Temple and Lehmann bounds for the Hellmann pseudopotential in the p wave

In the continuum in three dimensions, H = −½∇² + V(r) in atomic units, with V(r) = −1/r + 2e^(−0.5r)/r. Bound the lowest level E with ℓ = 1, using N-term polynomials in r times r² e^(−0.3r) or in r² times r² e^(−0.0175r²) as reduced radial functions. Errors are relative to the binding energy.

Bounds are rounded outwards (lower ones down, upper ones up), and Temple's parameter ρ is rounded down. Errors and the gap come from the printed numbers.

Temple's bound, E ≥ ⟨H⟩ − σ²/(ρ − ⟨H⟩) with σ² = ⟨H²⟩ − ⟨H⟩², follows from (H − E)(H − ρ) ≥ 0. It needs a ρ above ⟨H⟩ and no higher than the rest of this sector's spectrum. Interval arithmetic shows V ≥ −0.00716 − 0.915/r. That Coulomb potential, a constant plus ½[−b/r] with b = 1.83, adds ½[−b²/(2n + 4)²] to that constant for n nodes. It therefore has its second level at −0.00716 + ½[−(1.83/6)²] ≈ −0.05367, so take ρ = −0.054. For reference, node counting gives −0.08189835 < E < −0.08189834. The tables give the N-term Ritz upper bound, that state's variance and Temple bound, and Lehmann's lower bound. Brackets give errors from the middle of the node count's interval.

For u = r² e^(−0.3r), Hu/u = −0.4/r − 0.045 + 2e^(−0.5r)/r. ⟨1/r⟩ = 3/20 = 0.15 and ⟨e^(−0.5r)/r⟩ = 972/73205 ≈ 0.0132778, so ⟨H⟩ ≈ −0.0784444. The square is 0.16/r² + 0.036/r + 0.002025 − 1.6e^(−0.5r)/r² − 0.18e^(−0.5r)/r + 4e^(−r)/r², so ⟨H²⟩ ≈ 0.0048000 + 0.0054000 + 0.0020250 − 0.0077896 − 0.0023900 + 0.0063281 ≈ 0.0083735 and σ² ≈ 0.0022200. Temple subtracts 0.0022200/0.024444 ≈ 0.09082.
With u normalized and ru added, the matrices of 1, H and H² are S ≈ [[1, 8.33333], [8.33333, 83.3333]], H ≈ [[−0.0784444, −0.678434], [−0.678434, −6.1444]] and G ≈ [[0.00837349, 0.0532975], [0.0532975, 0.478374]]. From the unrounded entries, Ritz's equation is λ² + 0.0989421λ + 0.00156389 ≈ 0. Lehmann's bound, the best Temple bound in the span, is the root below ρ of det(G − ρH − λ(H − ρS)), here λ² − 0.231465λ − 0.0274353 ≈ 0.
N | Ritz | its σ² | its Temple bound | Lehmann
1 | −0.07844 (4.2%) | 0.00222 | −0.1693 (107%) | −0.1693 (107%)
2 | −0.07919 (3.3%) | 0.001165 | −0.1255 (53%) | −0.0864 (5.5%)
3 | −0.08127 (0.77%) | 0.000195 | −0.0885 (8.1%) | −0.0835 (2.0%)
4 | −0.081831 (0.082%) | 0.0000151 | −0.08238 (0.59%) | −0.08235 (0.55%)
6 | −0.081887 (0.014%) | 0.0000273 | −0.08287 (1.2%) | −0.08222 (0.39%)
8 | −0.0818947 (0.0045%) | 6.86×10⁻⁶ | −0.08215 (0.31%) | −0.081958 (0.073%)
At N = 8 (90 ms), the Ritz state's innermost 1% of probability carries 90% of σ², and its outermost 1% carries 1%. The node count's ρ = −0.042 would take Lehmann's bound to −0.081922 (0.029%).

For u = r² e^(−0.0175r²), Hu/u = −1/r + 0.0875 − 0.0006125r² + 2e^(−0.5r)/r. ⟨1/r⟩ = √14/(15√π) ≈ 0.14073361, ⟨r²⟩ = 500/7 ≈ 71.428571 and ⟨e^(−0.5r)/r⟩ ≈ 0.0080918284, so ⟨H⟩ ≈ −0.08079995. The square is 1/r² − 0.175/r + 0.00765625 + 0.001225r − 0.0001071875r² + 0.00000037515625r⁴ − 4e^(−0.5r)/r² + 0.35e^(−0.5r)/r − 0.00245r e^(−0.5r) + 4e^(−r)/r², so ⟨H²⟩ ≈ 0.02333333 − 0.02462838 + 0.00765625 + 0.00985135 − 0.00765625 + 0.00267969 − 0.00884066 + 0.00283214 − 0.00048671 + 0.00197871 ≈ 0.00671947 and σ² ≈ 0.00019084. Temple subtracts 0.00019084/0.026800 ≈ 0.007121.
Adding r²u gives S ≈ [[1, 71.4286], [71.4286, 7142.86]], H ≈ [[−0.0808, −5.7696], [−5.7696, −467.3]] and G ≈ [[0.00671947, 0.479765], [0.479765, 37.0282]]. From the unrounded entries, Ritz's equation is λ² + 0.107904λ + 0.00219003 ≈ 0. Lehmann's is λ² + 0.0918139λ + 0.000342287 ≈ 0.
N | Ritz | its σ² | its Temple bound | Lehmann
1 | −0.08079 (1.4%) | 0.000191 | −0.0880 (7.5%) | −0.0880 (7.5%)
2 | −0.08079 (1.4%) | 0.000191 | −0.0880 (7.5%) | −0.0880 (7.5%)
3 | −0.08178 (0.14%) | 0.000110 | −0.0858 (4.8%) | −0.0854 (4.3%)
4 | −0.08178 (0.14%) | 0.000109 | −0.0858 (4.8%) | −0.0853 (4.2%)
6 | −0.081821 (0.094%) | 0.000105 | −0.0856 (4.5%) | −0.0850 (3.8%)
8 | −0.081832 (0.081%) | 0.0000960 | −0.0853 (4.2%) | −0.0847 (3.4%)
At N = 8 (2.8 s), the Ritz state's innermost 1% of probability carries 88% of σ², and its outermost 1% carries under 1%.

With ρ = −0.054, the tables give at best −0.081958 ≤ E ≤ −0.0818947, a gap of 0.077%.